Stretching zero-point energy of bromoarsine

Consider the 3 bonds of bromoarsine (SMILES [AsH2]Br), leaving out all other motion: 1 is As–Br (2.379 Å, a = 1.37 Å⁻¹); 2 and 3 are As–H (1.528 Å, a = 1.55 Å⁻¹). With Δrᵢ a bond's extension and aᵢ its Morse parameter, let xᵢ = aᵢΔrᵢ ∈ ℝ, pᵢ = −i∂/∂xᵢ and yᵢ = 1 − exp(−xᵢ). Wilson's kinetic matrix and B3LYP/def2-TZVPP force constants, rounded and without couplings under 0.4%, give symmetric matrices g and f. In cm⁻¹, H = p·gp + y·fy, with

p·gp = 0.823p₁² + 40.7(p₂² + p₃²) − 0.082(p₁p₂ + p₁p₃),
y·fy = 24900y₁² + 28800(y₂² + y₃²) + 370(y₁y₂ + y₁y₃) − 250y₂y₃.

Bound its lowest eigenvalue E. All claims are about this model, not about experiment.

Bounds, including any figure marked "at least", are rounded outwards (lower ones down, upper ones up); within lower bounds, ε and d·η/2 are rounded up, and the bonds' energies down, while the full N is shrunk slightly. The percentages below come from the printed numbers.

Uncoupled, each bond would be a Morse oscillator with energy √(gᵢᵢfᵢᵢ) − gᵢᵢ/4, in all 142.94697 + 2·1072.48838 = 2287.92373. Since |2gᵢⱼpᵢpⱼ| ≤ ε(gᵢᵢpᵢ² + gⱼⱼpⱼ²) for ε = |gᵢⱼ|/√(gᵢᵢgⱼⱼ), and likewise for f, paying for the cross terms leaves the shares (0.984, 0.992, 0.992) of the gᵢᵢ and (0.986, 0.988, 0.988) of the fᵢᵢ. So E ≥ 140.8 + 2·1061.74 = 2264.28, and with one quantum in bond 1 the next level is at least 2544.67.

Completing a square with any vector field F(x) gives p·gp ≥ div F − F·g⁻¹F. Take F = N(y − η) for a matrix N with diagonal d, so that div F = Σdᵢ(1 − yᵢ), and put η = f⁻¹d/2. What remains is a quadratic form, and

E ≥ tr N − d·η/2 whenever f − Nᵀg⁻¹N ⪰ 0.

For N = diag(143.1, 1080.2, 1080.2) that matrix has the pivots 15.8, 128, 1.55, and E ≥ 2303.5 − 20.52. The choice N = √(gf) makes the matrix vanish. Its trace is half the sum of the harmonic frequencies 286.3, 2160.6, 2170.0, which before their rounding is at least 2308.449580. It has d = (143.13, 1082.66, 1082.66) and η = (0.00259, 0.0189, 0.0189), whose unrounded values give d·η/2 ≤ 20.606071. A rounded version that passes the test exactly is N = [143.12, −0.84, −0.84; 5.32, 1082.61, −2.35; 5.32, −2.35, 1082.61], which gives 2287.73.

From above, take the product of exp(−bᵢ(1 − mᵢ)xᵢ + bᵢyᵢ), with b = (173.9, 26.6, 26.6) and means ⟨y⟩ = m = (0.00259, 0.0189, 0.0189). Its energy is 1133.5330 (kinetic) + 1133.6511 (variances) + 20.6892 (m·fm). Ritz's method multiplies it by polynomials in y. Each distance below is to the best opposite bound, 2287.843575 or 2287.843576, relative to the anharmonic correction 20.606071.

method | bound | distance | time
N diagonal | ≥ 2282.98 | 24% | 40 ms
N full (9 entries) | ≥ 2287.843509 | 0.00033% | 4 ms
degree 0 (1 function) | ≤ 2287.874 | 0.15% | 20 ms
degree 2 (10 functions) | ≤ 2287.84403 | 0.0022% | 20 ms
degree 4 (35 functions) | ≤ 2287.843576 | 4.9×10⁻⁶% | 20 ms
degree 6 (84 functions) | ≤ 2287.843576 | 4.9×10⁻⁶% | 20 ms

Temple's inequality, with the variance 5.036×10⁻⁵ at degree 6 and the next level's bound 2544.67, gives E ≥ 2287.843575. That beats the full N. So 2287.843575 ≤ E ≤ 2287.843576 for bromoarsine, and the uncoupled value is too high by at least 0.080.

Forcing some entries of N to zero, and maximizing its trace again, shows what the 2 kinds of pair with the largest |NᵢⱼNⱼᵢ| are worth; the loss is the fall in the lower bound. Couplings are relative to the geometric mean of the diagonal, and the correlation of the y's is the Ritz state's.

pairs | bonds | in g | in f | correlation | loss
(2,3) | As–H, As–H | 0 | −0.004 | 0.002 | 4.6
(1,2) (1,3) | As–Br, As–H | −0.007 | 0.007 | −0.005 | <0.3

For other masses, recalculate the full N, and the Ritz value at degree 6 with b and m adapted to the new g. A deuteron on bond 2 makes g₂₂ = 20.62 and 1980.8370 ≤ E ≤ 1980.8371.

Gaps and ratios use the printed bounds unless stated. Intermediate decimals and uncertified values are each rounded from full precision. The final lower bound is from Temple's inequality. The rounded N that is printed proves less.